Stretching zero-point energy of 1-bromo-2-fluoroethane

Consider the 7 bonds of 1-bromo-2-fluoroethane (SMILES FCCBr), with the dihedral Br–C–C–F near 65°, leaving out all other motion: 1 is C–Br (1.964 Å, a = 1.55 Å⁻¹); 2 is C–C (1.510 Å, a = 1.81 Å⁻¹); 3 is C–F (1.374 Å, a = 2 Å⁻¹); 4 is C–H (1.098 Å, a = 1.94 Å⁻¹); 5 is C–H (1.098 Å, a = 1.94 Å⁻¹); 6 is C–H (1.103 Å, a = 1.95 Å⁻¹); 7 is C–H (1.107 Å, a = 1.96 Å⁻¹). With Δrᵢ a bond's extension and aᵢ its Morse parameter, let xᵢ = aᵢΔrᵢ ∈ ℝ, pᵢ = −i∂/∂xᵢ and yᵢ = 1 − exp(−xᵢ). Wilson's kinetic matrix and B3LYP/def2-SVP force constants, rounded and without couplings under 0.4%, give symmetric matrices g and f. In cm⁻¹, H = p·gp + y·fy, with

p·gp = 3.89p₁² + 9.2p₂² + 9.17p₃² + 68.2(p₄² + p₅²) + 68.9p₆² + 69.7p₇² − 3p₁p₂ − 2.4(p₁p₄ + p₁p₅) − 3.7p₂p₃ − 3.5(p₂p₄ + p₂p₅ + p₃p₇ + p₄p₅) − 3.6(p₂p₆ + p₃p₆) − 3.1p₂p₇ − 3.4p₆p₇,
y·fy = 28000y₁² + 35300y₂² + 37800y₃² + 36200y₄² + 36100y₅² + 34500y₆² + 33200y₇² + 4100y₁y₂ + 470y₁y₃ + 690y₁y₄ + 630y₁y₅ − 300y₁y₇ + 5400y₂y₃ + 800y₂y₄ + 530y₂y₅ + 1000y₂y₆ + 1300y₂y₇ + 3000y₃y₆ + 3100y₃y₇ + 570y₆y₇.

Bound its lowest eigenvalue E. All claims are about this model, not about experiment.

Bounds, including any figure marked "at least", are rounded outwards (lower ones down, upper ones up); within lower bounds, ε and d·η/2 are rounded up, and the bonds' energies down. The percentages below come from the printed numbers.

Uncoupled, each bond would be a Morse oscillator with energy √(gᵢᵢfᵢᵢ) − gᵢᵢ/4, in all 329.058 + 567.577 + 586.457 + 1554.204 + 1552.033 + 1524.543 + 1503.772 = 7617.644. Since |2gᵢⱼpᵢpⱼ| ≤ ε(gᵢᵢpᵢ² + gⱼⱼpⱼ²) for ε = |gᵢⱼ|/√(gᵢᵢgⱼⱼ), and likewise for f, paying for the cross terms leaves the shares (0.601, 0.273, 0.656, 0.83, 0.83, 0.831, 0.843) of the gᵢᵢ and (0.9, 0.806, 0.832, 0.977, 0.982, 0.934, 0.923) of the fᵢᵢ. So E ≥ 242.13 + 266.69 + 433.45 + 1400.77 + 1402.42 + 1343.97 + 1327.14 = 6416.57, and with one quantum in bond 1 the next level is at least 6897.35.

Completing a square with any vector field F(x) gives p·gp ≥ div F − F·g⁻¹F. Take F = N(y − η) for a matrix N with diagonal d, so that div F = Σdᵢ(1 − yᵢ), and put η = f⁻¹d/2. What remains is a quadratic form, and

E ≥ tr N − d·η/2 whenever f − Nᵀg⁻¹N ⪰ 0.

For N = diag(219.2, 359.5, 493.4, 1475.9, 1472.2, 1460.9, 1450) that matrix has the pivots 14500, 18800, 9280, 3200, 2130, 1880, 0.222, and E ≥ 6931.1 − 62.74. The choice N = √(gf) makes the matrix vanish. Its trace is half the sum of the harmonic frequencies 627.0, 1058.6, 1222.4, 3025.8, 3094.4, 3100.4, 3180.4, which before their rounding is at least 7654.51. It has d = (321.04, 555.45, 578.96, 1570.54, 1568.40, 1540.32, 1519.81) and η = (0.00486, 0.00604, 0.00541, 0.0216, 0.0216, 0.0218, 0.0224), whose unrounded values give d·η/2 ≤ 71.73.

From above, take the product of exp(−bᵢ(1 − mᵢ)xᵢ + bᵢyᵢ), with b = (84.84, 61.94, 64.2, 23.04, 23.01, 22.38, 21.82) and means ⟨y⟩ = m = (0.005, 0.00623, 0.00553, 0.0216, 0.0216, 0.0218, 0.0224). Its energy is 3774.03 (kinetic) + 3773.96 (variances) + 71.97 (m·fm). Ritz's method multiplies it by polynomials in y. Each distance below is to the best opposite bound, 7582.78 or 7582.91, relative to the anharmonic correction 71.73.

method | bound | distance | time
N diagonal | ≥ 6868.36 | 996% | 40 ms
N on bonds that meet (31 entries) | ≥ 7573.6 | 13% | 60 ms
N full (49 entries) | ≥ 7582.78 | 0.18% | 20 ms
degree 0 (1 function) | ≤ 7620.0 | 52% | 60 ms
degree 2 (36 functions) | ≤ 7584.4 | 2.3% | 60 ms
degree 4 (330 functions) | ≤ 7582.97 | 0.26% | 100 ms
degree 6 (1716 functions) | ≤ 7582.92 | 0.20% | 200 ms
degree 8 (6435 functions) | ≤ 7582.91 | 0.18% | 500 ms

Temple's inequality cannot start, since 6897.35 is 686 below the trial energy. So 7582.78 ≤ E ≤ 7582.91 for 1-bromo-2-fluoroethane, and the uncoupled value is too high by at least 34.

Forcing some entries of N to zero, and maximizing its trace again, shows what the 5 kinds of pair with the largest |NᵢⱼNⱼᵢ| are worth; the loss is the fall in the lower bound. Couplings are relative to the geometric mean of the diagonal, and the correlation of the y's is the Ritz state's.

pairs | bonds | in g | in f | correlation | loss
(2,3) | C–C, C–F | −0.201 | 0.074 | −0.140 | 75
(1,2) | C–Br, C–C | −0.251 | 0.065 | −0.159 | 84
(2,5) | C–C, C–H | −0.070 | 0.007 | −0.035 | 47
(2,4) | C–C, C–H | −0.070 | 0.011 | −0.036 | 44
(2,6) | C–C, C–H | −0.071 | 0.014 | −0.037 | 45

For other masses, recalculate the full N, and the Ritz value at degree 8 with b and m adapted to the new g. A deuteron on bond 4 makes g₄₄ = 36.75 and 7170.76 ≤ E ≤ 7170.90. A deuteron on bond 5 makes g₅₅ = 36.75 and 7171.38 ≤ E ≤ 7171.52. A deuteron on bond 6 makes g₆₆ = 37.12 and 7177.91 ≤ E ≤ 7178.05. A deuteron on bond 7 makes g₇₇ = 37.6 and 7184.50 ≤ E ≤ 7184.64. In this model deuterium therefore prefers bond 4 (C–H), by at least 0.48 cm⁻¹.

Gaps and ratios use the printed bounds unless stated. Intermediate decimals and uncertified values are each rounded from full precision. The final lower bound is that of the full N, kept to eight decimals.